Diffusion coefficient of a generalized exclusion process with up to 2 particles a site

Each site of an infinite chain holds 0 to 2 particles. Strings of adjacent sites change at these rates:
10 ⇌ 01: 3 both ways
11 ⇌ 02: 3 both ways
20 ⇌ 11: 3 both ways
21 ⇌ 12: 3 both ways
In equilibrium the sites are independent, and 0, 1, 2 have probabilities 1/3, 1/3, 1/3. Particles are conserved, so there is no gap: if nothing else is conserved, hydrodynamics predicts that a wave of small wave number k relaxes at the rate Dk². Bound the Green–Kubo coefficient D.

Bounds are rounded outwards (lower ones down, upper ones up). Percentages come from the printed bounds, and the one after “at least” is rounded down.

The density is 1, and the particle number's variance per site is χ = 2/3. By the Varadhan–Spohn formula, Dχ is the infimum of ΣPc(d + δG)². The sum is over the forward moves, of probability P, rate c and particle displacement d, and δG is the change in any weighted count G of local patterns. G = 0 gives Dχ ≤ (1/9)(3) + (1/9)(3) + (1/9)(3) + (1/9)(3) = 4/3, so D ≤ 2.

Upper bounds. Let N count a pattern, with * for any site. Scaling one count optimally removes b²/A, where b = ΣPc·d·δG and A = ΣPc·δG². For G = N(12) − N(21), the flux Pc splits by (d, δG) as (1, −1): 8/27, (1, 0): 16/27, (1, 1): 10/27, (1, 2): 2/27. The distinct gains from a pattern of up to 3 sites that contains no 0, alone or less its mirror image:
G | b | A | D ≤
N(12) | 1/9 | 5/9 | 1.967
N(112) | 1/27 | 35/81 | 1.996
N(122) | 1/27 | 19/81 | 1.992
N(12) − N(21) | 2/9 | 26/27 | 1.924
N(112) − N(211) | 2/27 | 122/243 | 1.984
N(122) − N(221) | 2/27 | 86/243 | 1.977

Lower bounds. Take other reversible rates a, of either sign, on the same moves, such that forward minus backward rates in a window equal h(window less its last site) − h(window less its first). Then ΣPa·δG = 0 for every G, and Cauchy–Schwarz gives Dχ ≥ (ΣPad)²/Σ(Pa²/c).
With each rule padded to 2 sites, take a = 1 for 10→01, 2 for 11→02, 2 for 20→11, 1 for 21→12. Then h = [1] + 2[2], where brackets test a pattern. So Dχ ≥ (2/3)²/(10/27), and D ≥ 9/5.
With each rule padded to 4 sites, take a = 6 for 0100→0010, 7 for 0101→0011, 5 for 0102→0012, 7 for 1100→1010, 8 for 1101→1011, 6 for 1102→1012, 5 for 2100→2010, 6 for 2101→2011, 4 for 2102→2012, 8 for 0110→0020, 9 for 0111→0021, 10 for 0112→0022, 7 for 1110→1020, 8 for 1111→1021, 9 for 1112→1022, 6 for 2110→2020, 7 for 2111→2021, 8 for 2112→2022, 8 for 0200→0110, 7 for 0201→0111, 6 for 0202→0112, 9 for 1200→1110, 8 for 1201→1111, 7 for 1202→1112, 10 for 2200→2110, 9 for 2201→2111, 8 for 2202→2112, 4 for 0210→0120, 6 for 0211→0121, 5 for 0212→0122, 6 for 1210→1120, 8 for 1211→1121, 7 for 1212→1122, 5 for 2210→2120, 7 for 2211→2121, 6 for 2212→2122. Then h = 6[*1*] + [*11] − [*12] + 8[*2*] + [*21] + 2[*22] − [1*1] + [1*2] + [11*] − 2[111] − 4[112] + [12*] + 2[121] − 2[122] + [2*1] + 2[2*2] − [21*] − 4[211] − 2[212] + 2[22*] − 2[221] − 4[222]. So Dχ ≥ (28/9)²/(616/81), and D ≥ 21/11.

Optimizing over all patterns, or all such rates, within a window:
sites | independent choices of a | D ≥ | D ≤ | seconds
2 | 2 | 1.800 | 1.9231 | <0.01
3 | 2 | 1.800 | 1.9199 | 0.01
4 | 8 | 1.909 | 1.9195 | 0.08
5 | 16 | 1.9112 | 1.9194 | 1
6 | 54 | 1.9181 | – | 0.6

So 1.9181 ≤ D ≤ 1.9194, a width of 0.068% of the upper bound. The uncorrelated estimate G = 0 is too high by at least 4.1%. With the same rates at other densities (a on 5 sites, G on 4):
density | bound from G = 0 | D ≥ | D ≤
11/91 | 2.543 | 2.529 | 2.531
5/13 | 2.182 | 2.131 | 2.135
21/13 | 2.182 | 2.131 | 2.135
171/91 | 2.543 | 2.529 | 2.531